Temple's inequality by Wick ordering in two dimensions

(a) A particle in two dimensions has H = −∇² + V with V = x⁴/4 + x²y²/10 + y⁴/4 + y² (ħ²/2m = 1). E₀ is its lowest energy. Enclose E₀ from the mean and variance of H in a Gaussian.
(b) As in (a), with V = x⁴/2 + x²y²/10 + y⁴/4 + y².
(c) As in (a), with V = x⁴ + x²y²/10 + y⁴/4 + y².

Bounds are rounded outwards (lower ones down, upper ones up), and energy variances are rounded up. Gaps and percentages come from the rounded numbers as printed.

(a) The ground state is unchanged by every reversal of coordinates that keeps V; let E₁ be the next such level. With V₀ = x² + y²,
  V − V₀ = (1/4)(x² + y²/5 − 2)² + (6/25)(y² + 5/12)² − 25/24
V₀'s first such excited state is the one that grows as x² times its Gaussian, at 1 + 1 + 2 + 2 = 6, so E₁ ≥ 6 − 25/24 > 49/10 = ρ. If E₁ ≥ ρ, then (H − E₀)(H − ρ) ≥ 0, so a state of mean energy η < ρ and variance σ² gives Temple's bounds η − σ²/(ρ − η) ≤ E₀ ≤ η.

If a Gaussian φ² gives x the variance α, the Wick powers :x²: = x² − α, :x³: = x³ − 3αx and :x⁴: = x⁴ − 6αx² + 3α² are orthogonal, with ⟨(:xⁿ:)²⟩ = n!αⁿ. Mixed powers are their products. In them, the constant term of Hφ/φ is η and the rest gives σ².

Take φ = e^(−x²/2 − y²/2), with variances (1/2, 1/2). Then
  Hφ/φ = x⁴/4 + x²y²/10 + y⁴/4 − x² + 2
    = (1/4):x⁴: + (1/10):x²y²: + (1/4):y⁴: − (1/5):x²: + (4/5):y²: + 19/10
  σ² = (1/4)²(3/2) + (1/10)²(1/4) + (1/4)²(3/2) + (1/5)²(1/2) + (4/5)²(1/2) ≤ 0.53
with 60% of that from :y²:. So η = 19/10 and E₀ ≥ 19/10 − 0.53/(49/10 − 19/10) = 517/300 > 1.723.

Take φ = e^(−x²/2 − 5y²/8), with variances (1/2, 2/5). Then
  Hφ/φ = x⁴/4 + x²y²/10 + y⁴/4 − x² − 9y²/16 + 9/4
    = (1/4):x⁴: + (1/10):x²y²: + (1/4):y⁴: − (21/100):x²: + (7/80):y²: + 741/400
  σ² = (1/4)²(3/2) + (1/10)²(4/25) + (1/4)²(384/625) + (21/100)²(1/2) + (7/80)²(8/25) ≤ 0.159
with 59% of that from :x⁴:. So η = 741/400 and E₀ ≥ 741/400 − 0.159/(49/10 − 741/400) = 16563/9200 > 1.800.

So 1.800 ≤ E₀ ≤ 1.853, a gap of 2.9% of the zero-point energy. Numerically (uncertified) E₀ ≈ 1.8323. On the same scale the lower bounds 1.723 and 1.800 miss it by 6.0% and 1.8%, and the upper bounds 1.900 and 1.853 by 3.7% and 1.1%.

(b) With V₀ = 16x²/9 + 16y²/9,
  V − V₀ = (1/2)(x² + y²/10 − 16/9)² + (49/200)(y² − 60/49)² − 7730/3969
V₀'s first such excited state is the one that grows as x² times its Gaussian, at 4/3 + 4/3 + 8/3 + 8/3 = 8, so E₁ ≥ 8 − 7730/3969 > 6 = ρ.

Take φ = e^(−x²/2 − y²/2), with variances (1/2, 1/2). Then
  Hφ/φ = x⁴/2 + x²y²/10 + y⁴/4 − x² + 2
    = (1/2):x⁴: + (1/10):x²y²: + (1/4):y⁴: + (11/20):x²: + (4/5):y²: + 167/80
  σ² = (1/2)²(3/2) + (1/10)²(1/4) + (1/4)²(3/2) + (11/20)²(1/2) + (4/5)²(1/2) ≤ 0.943
with 40% of that from :x⁴:. So η = 167/80 and E₀ ≥ 167/80 − 0.943/(6 − 167/80) > 1.846.

Take φ = e^(−5x²/8 − 5y²/8), with variances (2/5, 2/5). Then
  Hφ/φ = x⁴/2 + x²y²/10 + y⁴/4 − 25x²/16 − 9y²/16 + 5/2
    = (1/2):x⁴: + (1/10):x²y²: + (1/4):y⁴: − (129/400):x²: + (31/400):y²: + 1013/500
  σ² = (1/2)²(384/625) + (1/10)²(64/625) + (1/4)²(384/625) + (129/400)²(8/25) + (31/400)²(8/25) ≤ 0.229
with 67% of that from :x⁴:. So η = 1013/500 and E₀ ≥ 1013/500 − 0.229/(6 − 1013/500) > 1.968.

So 1.968 ≤ E₀ ≤ 2.026, a gap of 2.9% of the zero-point energy. Numerically (uncertified) E₀ ≈ 2.0014. On the same scale the lower bounds 1.846 and 1.968 miss it by 7.8% and 1.7%, and the upper bounds 2.088 and 2.026 by 4.3% and 1.2%.

(c) With V₀ = 9x²/4 + 9y²/4,
  V − V₀ = (x² + y²/20 − 5/4)² + (99/400)(y² − 25/11)² + x²/4 − 125/44
V₀'s first such excited state is the one that grows as x² times its Gaussian, at 3/2 + 3/2 + 3 + 3 = 9, so E₁ ≥ 9 − 125/44 > 61/10 = ρ.

Take φ = e^(−x² − y²/2), with variances (1/4, 1/2). Then
  Hφ/φ = x⁴ + x²y²/10 + y⁴/4 − 4x² + 3
    = :x⁴: + (1/10):x²y²: + (1/4):y⁴: − (49/20):x²: + (31/40):y²: + 191/80
  σ² = (3/32) + (1/10)²(1/16) + (1/4)²(3/2) + (49/20)²(1/8) + (31/40)²(1/2) ≤ 1.24
with 61% of that from :x²:. So η = 191/80 and E₀ ≥ 191/80 − 1.24/(61/10 − 191/80) = 48791/23760 > 2.053.

Take φ = e^(−5x²/6 − 2y²/3), with variances (3/10, 3/8). Then
  Hφ/φ = x⁴ + x²y²/10 + y⁴/4 − 25x²/9 − 7y²/9 + 3
    = :x⁴: + (1/10):x²y²: + (1/4):y⁴: − (677/720):x²: − (667/3600):y²: + 579/256
  σ² = (243/1250) + (1/10)²(81/1600) + (1/4)²(243/512) + (677/720)²(9/50) + (667/3600)²(9/32) ≤ 0.394
with 49% of that from :x⁴:. So η = 579/256 and E₀ ≥ 579/256 − 0.394/(61/10 − 579/256) > 2.159.

So 2.159 ≤ E₀ ≤ 2.262, a gap of 4.6% of the zero-point energy. Numerically (uncertified) E₀ ≈ 2.2166. On the same scale the lower bounds 2.053 and 2.159 miss it by 7.4% and 2.6%, and the upper bounds 2.388 and 2.262 by 7.7% and 2.0%.